Casimir bounds for a Heisenberg magnet on a graph of six sites and eight bonds

Site i has spin sᵢ and spin vector Sᵢ (ħ = 1). Enclose the lowest eigenvalue E₀ of
  (a) H = 4S₁·S₂ + 3S₁·S₃ + 3S₂·S₄ + 4S₃·S₄ + 3S₃·S₅ + 3S₃·S₆ + 3S₄·S₅ + 3S₄·S₆, with all spins 1/2
  (b) H = 2S₁·S₂ + S₁·S₃ + S₂·S₄ + 2S₃·S₄ + 2S₃·S₅ + 2S₃·S₆ + 2S₄·S₅ + 2S₄·S₆, with all spins 1
  (c) H = S₁·S₂ + S₁·S₃ + S₂·S₄ + S₃·S₄ + S₃·S₅ + S₃·S₆ + S₄·S₅ + S₄·S₆, with all spins 1/2

Bounds are rounded outwards (lower ones down, upper ones up). Percentages come from the rounded numbers as printed.

(a) Giving each term its own lowest eigenvalue, E₀ ≥ −39/2. Larger blocks can do better, and the addition of angular momenta solves some of them.

If the spins of two groups of sites add up to p ≥ q, the scalar product of their spin vectors is at least −q(p + 1). Allowing stars (a site with some of its neighbours), write H as the sum of the left sides in
  4S₁·S₂ ≥ −4·(1/2)·(3/2) = −3
  3S₃·(S₁ + S₄ + S₅ + S₆) ≥ −3·(1/2)·3 = −9/2
  2S₄·(S₂ + S₅ + S₆) ≥ −2·(1/2)·(5/2) = −5/2
  S₄·(S₂ + S₃ + S₅ + S₆) ≥ −(1/2)·3 = −3/2
The shared terms add up: 3 + 1 = 4 for S₃·S₄; 2 + 1 = 3 for S₂·S₄, S₄·S₅, S₄·S₆. So E₀ ≥ −23/2 = −11.5.

Over all pairs of a group with total spin S, Σ Sᵢ·Sⱼ = [S(S+1) − Σ sᵢ(sᵢ+1)]/2. Allowing fully connected groups, write H as the sum of the left sides in
  2S₁·(S₂ + S₃) ≥ −2·(1/2)·2 = −2
  2S₂·(S₁ + S₄) ≥ −2
  S₃·(S₁ + S₅ + S₆) ≥ −(1/2)·(5/2) = −5/4
  S₄·(S₂ + S₅ + S₆) ≥ −5/4
  2[S₃·S₄ + S₃·S₅ + S₄·S₅] ≥ 2(3/4 − 3·(3/4))/2 = −3/2
  2[S₃·S₄ + S₃·S₆ + S₄·S₆] ≥ −3/2
Here 2 + 2 = 4 for S₁·S₂, S₃·S₄; 2 + 1 = 3 for S₁·S₃, S₂·S₄; 1 + 2 = 3 for S₃·S₅, S₃·S₆, S₄·S₅, S₄·S₆. So E₀ ≥ −19/2 = −9.5. Allowing bipartite blocks (two groups with every bond between them) gains nothing.

For an upper bound, take 3a − b + 2c, where a = (1,2)(3,5)(4,6), b = (1,5)(2,6)(3,4), c = (1,2)(3,6)(4,5) are products of singlets (↑↓ − ↓↑)/√2. Between two of them, Sᵢ·Sⱼ is −3/4 or 3/4 times the overlap if their bonds link i to j in an odd or even number of steps, and otherwise 0. So
  ⟨a|H|a⟩ = (3/4)(−4 − 3 − 3) = −15/2
  ⟨a|b⟩ = 1/4, ⟨a|H|b⟩ = (3/16)(−4 + 3 + 3 − 4 − 3 + 3 + 3 − 3) = −3/8
  ⟨a|c⟩ = 1/2, ⟨a|H|c⟩ = (3/8)(−4 + 4 − 3 − 3 − 3 − 3) = −9/2
  ⟨b|H|b⟩ = (3/4)(−4) = −3
  ⟨b|c⟩ = −1/4, ⟨b|H|c⟩ = (−3/16)(−4 − 3 − 3 − 4 + 3 − 3 − 3 + 3) = 21/8
  ⟨c|H|c⟩ = (3/4)(−4 − 3 − 3) = −15/2
and ⟨H⟩ = [9·(−15/2) − 6·(−3/8) + 12·(−9/2) − 3 − 4·(21/8) + 4·(−15/2)]/[9 − 6·(1/4) + 12·(1/2) + 1 − 4·(−1/4) + 4] = −217/26 ≤ −8.3461.

Hence −9.5 ≤ E₀ ≤ −8.3461, a gap of 14% of the trial energy's depth below the spectrum's mean (at 0). Numerically (uncertified) E₀ ≈ −8.3541, so the lower bound has over 99% of the slack.

(b) Term by term, E₀ ≥ −28.

Allowing stars, write H as the sum of the left sides in
  2S₁·S₂ ≥ −2·1·2 = −4
  S₃·(S₁ + S₄ + S₅ + S₆) ≥ −1·5 = −5
  S₄·(S₂ + S₃ + S₅ + S₆) ≥ −5
  S₅·(S₃ + S₄) ≥ −1·3 = −3
  S₆·(S₃ + S₄) ≥ −3
Here 1 + 1 = 2 for S₃·S₄, S₃·S₅, S₃·S₆, S₄·S₅, S₄·S₆. So E₀ ≥ −20.

Allowing fully connected groups, write H as the sum of the left sides in
  2S₁·S₂ ≥ −4
  S₃·(S₁ + S₅ + S₆) ≥ −1·4 = −4
  S₄·(S₂ + S₅ + S₆) ≥ −4
  S₃·S₄ + S₃·S₅ + S₄·S₅ ≥ (0 − 3·2)/2 = −3
  S₃·S₄ + S₃·S₆ + S₄·S₆ ≥ −3
Here 1 + 1 = 2 for S₃·S₅, S₃·S₆, S₄·S₅, S₄·S₆, S₃·S₄. So E₀ ≥ −18. Allowing bipartite blocks gains nothing.

For an upper bound, take the state with
  S₃ + S₄ (spin 2) and S₅ + S₆ (spin 2) coupled to spin 0, with scalar product −6
  the singlet S₁·S₂ = −2
In a group of sites at its largest spin p, Sᵢ acts as sᵢ/p times the group's spin, and an inner bond gives sᵢsⱼ. A bond between separate factors of the state gives ⟨Sᵢᶻ⟩⟨Sⱼᶻ⟩. This gives ⟨H⟩ = 2·(−2) + 2 + 2·(−3/2) + 2·(−3/2) + 2·(−3/2) + 2·(−3/2) = −14.

Hence −18 ≤ E₀ ≤ −14, a gap of 29% of the trial energy's depth below the spectrum's mean (at 0). Numerically E₀ ≈ −14.2882, so the lower bound has 93% of the slack.

(c) Term by term, E₀ ≥ −6.

Allowing stars, write H as the sum of the left sides in
  S₁·S₂ ≥ −(1/2)·(3/2) = −3/4
  S₃·(S₁ + S₄ + S₅ + S₆) ≥ −(1/2)·3 = −3/2
  S₄·(S₂ + S₅ + S₆) ≥ −(1/2)·(5/2) = −5/4
So E₀ ≥ −7/2 = −3.5.

Allowing fully connected groups, write H as the sum of the left sides in
  (1/2)S₁·(S₂ + S₃) ≥ −(1/2)·(1/2)·2 = −1/2
  (1/2)S₂·(S₁ + S₄) ≥ −1/2
  (1/2)S₃·(S₁ + S₅ + S₆) ≥ −(1/2)·(1/2)·(5/2) = −5/8
  (1/2)S₄·(S₂ + S₅ + S₆) ≥ −5/8
  (1/2)[S₃·S₄ + S₃·S₅ + S₄·S₅] ≥ (1/2)(3/4 − 3·(3/4))/2 = −3/8
  (1/2)[S₃·S₄ + S₃·S₆ + S₄·S₆] ≥ −3/8
Here 1/2 + 1/2 = 1 for S₁·S₂, S₁·S₃, S₂·S₄, S₃·S₅, S₃·S₆, S₄·S₅, S₄·S₆, S₃·S₄. So E₀ ≥ −3. Allowing bipartite blocks gains nothing.

For an upper bound, take 3a + 2b − c, where a = (1,2)(3,5)(4,6), b = (1,2)(3,6)(4,5), c = (1,5)(2,6)(3,4). Between two of them, Sᵢ·Sⱼ is −3/4 or 3/4 times the overlap if their bonds link i to j in an odd or even number of steps, and otherwise 0. So
  ⟨a|H|a⟩ = (3/4)(−1 − 1 − 1) = −9/4
  ⟨a|b⟩ = 1/2, ⟨a|H|b⟩ = (3/8)(−1 + 1 − 1 − 1 − 1 − 1) = −3/2
  ⟨a|c⟩ = 1/4, ⟨a|H|c⟩ = (3/16)(−1 + 1 + 1 − 1 − 1 + 1 + 1 − 1) = 0
  ⟨b|H|b⟩ = (3/4)(−1 − 1 − 1) = −9/4
  ⟨b|c⟩ = −1/4, ⟨b|H|c⟩ = (−3/16)(−1 − 1 − 1 − 1 + 1 − 1 − 1 + 1) = 3/4
  ⟨c|H|c⟩ = (3/4)(−1) = −3/4
and ⟨H⟩ = [9·(−9/4) + 12·(−3/2) + 4·(−9/4) − 4·(3/4) − 3/4]/[9 + 12·(1/2) − 6·(1/4) + 4 − 4·(−1/4) + 1] = −34/13 ≤ −2.6153.

Hence −3 ≤ E₀ ≤ −2.6153, a gap of 15% of the trial energy's depth below the spectrum's mean (at 0). Numerically E₀ ≈ −2.6180, so the lower bound has over 99% of the slack.